Quantum free energy of a uniaxial quartic trap at T = 1

With ħ and Boltzmann's constant 1, H = (p_x² + p_y² + p_z²)/2 + V on the whole of space, and V = (9/2)x² + (9/2)y² − z² + (x² + y² + z²)². Bound F = −T ln Z, where Z = tr e^(−H/T).

Bounds are rounded outwards (lower ones down, upper ones up), and the gaps between them come from the printed numbers, unless stated otherwise.

Expanded, V = x⁴ + 2x²y² + 2x²z² + y⁴ + 2y²z² + z⁴ + (9/2)x² + (9/2)y² − z².

Take a Gaussian state centred at 0 with covariances [3/20, 0, 0; 0, 3/20, 0; 0, 0, 7/20] in position and [9/5, 0, 0; 0, 9/5, 0; 0, 0, 7/5] in momentum. By Wick, ⟨x⁴⟩ = 27/400, ⟨x²y²⟩ = 9/400, ⟨x²z²⟩ = 21/400, ⟨y⁴⟩ = 27/400, ⟨y²z²⟩ = 21/400, ⟨z⁴⟩ = 147/400, ⟨x²⟩ = 3/20, ⟨y²⟩ = 3/20 and ⟨z²⟩ = 7/20, so ⟨H⟩ = 5/2 + 27/400 + 9/200 + 21/200 + 27/400 + 21/200 + 147/400 + 27/40 + 27/40 − 7/20 = 1703/400. The covariances' product has eigenvalues (n + ½)² = 27/100, 27/100, 49/100, and those Bose occupations give the entropy S = Σ[(n + 1)ln(n + 1) − n ln n] ≈ 0.7345. Any state has ⟨H⟩ − TS ≥ F (Gibbs–Bogoliubov), so F ≤ 3.5230.

Oscillator states |n,m,l⟩ of frequencies 7/2, 7/2 and 2 have ⟨H⟩ = (6/49)n² + (8/49)nm + (2/7)nl + (6/49)m² + (2/7)ml + (3/8)l² + (663/196)n + (663/196)m + (65/56)l + 2963/784, whose lowest values are 3.779, 5.315, 7.284, 7.284, 7.601, 9.106, 9.106. By Peierls's inequality their Boltzmann factors sum to at most Z, so all those with n, m, l ≤ 9 together give F ≤ 3.5083.

From below, V = (13/2)x² + (13/2)y² + z² − 1 + P with P = (x² + y² + z² − 1)² ≥ 0. Dropping P lowers every level, and leaves a harmonic well with floor −1 and ω² = 2, 13, 13. The floor plus Σ T ln(2 sinh(ω/2T)), about −1.0000 + 0.4286 + 1.7752 + 1.7752, gives F ≥ 2.9790.

Another split, picked for its gap in a larger basis, is V = (19/2)x² + (19/2)y² + 4z² − 25/4 + P with P = (x² + y² + z² − 5/2)². Now keep P, and let Π project on the harmonic well's states of few quanta. The levels of ΠHΠ bound F from above. Replacing P by the smaller PΠ(ΠPΠ)⁻¹ΠP (Bazley–Fox) bounds it from below, and changes only finitely many harmonic levels, so the rest sum exactly. Gaps are relative to the estimated mean energy above V's minimum, Δ ≈ 4.53.
quanta | states | F ≥ | F ≤ | gap/Δ | time
1 | 4 | 3.099 | 3.790 | 15% | <0.01 s
2 | 10 | 3.413 | 3.533 | 2.6% | <0.01 s
3 | 20 | 3.450 | 3.467 | 0.38% | 0.01 s
4 | 35 | 3.4537 | 3.4574 | 0.082% | 0.02 s
6 | 84 | 3.4542 | 3.4554 | 0.026% | 0.07 s
8 | 165 | 3.454429 | 3.454495 | 0.0015% | 0.2 s
11 | 364 | 3.4544408 | 3.4544436 | 6.2×10⁻⁵% | 1 s
14 | 680 | 3.4544412 | 3.4544414 | 4.4×10⁻⁶% | 5 s
With 20 states the first levels lie in [3.729, 3.735], [5.254, 5.260], [7.250, 7.253], [7.250, 7.253], [7.33, 7.77], [8.92, 9.29], [8.92, 9.29]. With the first split, 84 states would leave an unrounded gap of 0.21% of Δ.

These are the bounds on F over a range of temperatures, with each simple method's parameters chosen anew.
T | harmonic: F ≥ | 680 states | Gaussian: F ≤ | Peierls: F ≤
2 | 1.284 | [1.991, 1.992] | 2.121 | 2.096
1 | 2.979 | [3.454, 3.455] | 3.523 | 3.509
1/2 | 3.340 | [3.706, 3.707] | 3.740 | 3.741
1/4 | 3.396 | [3.730, 3.731] | 3.759 | 3.760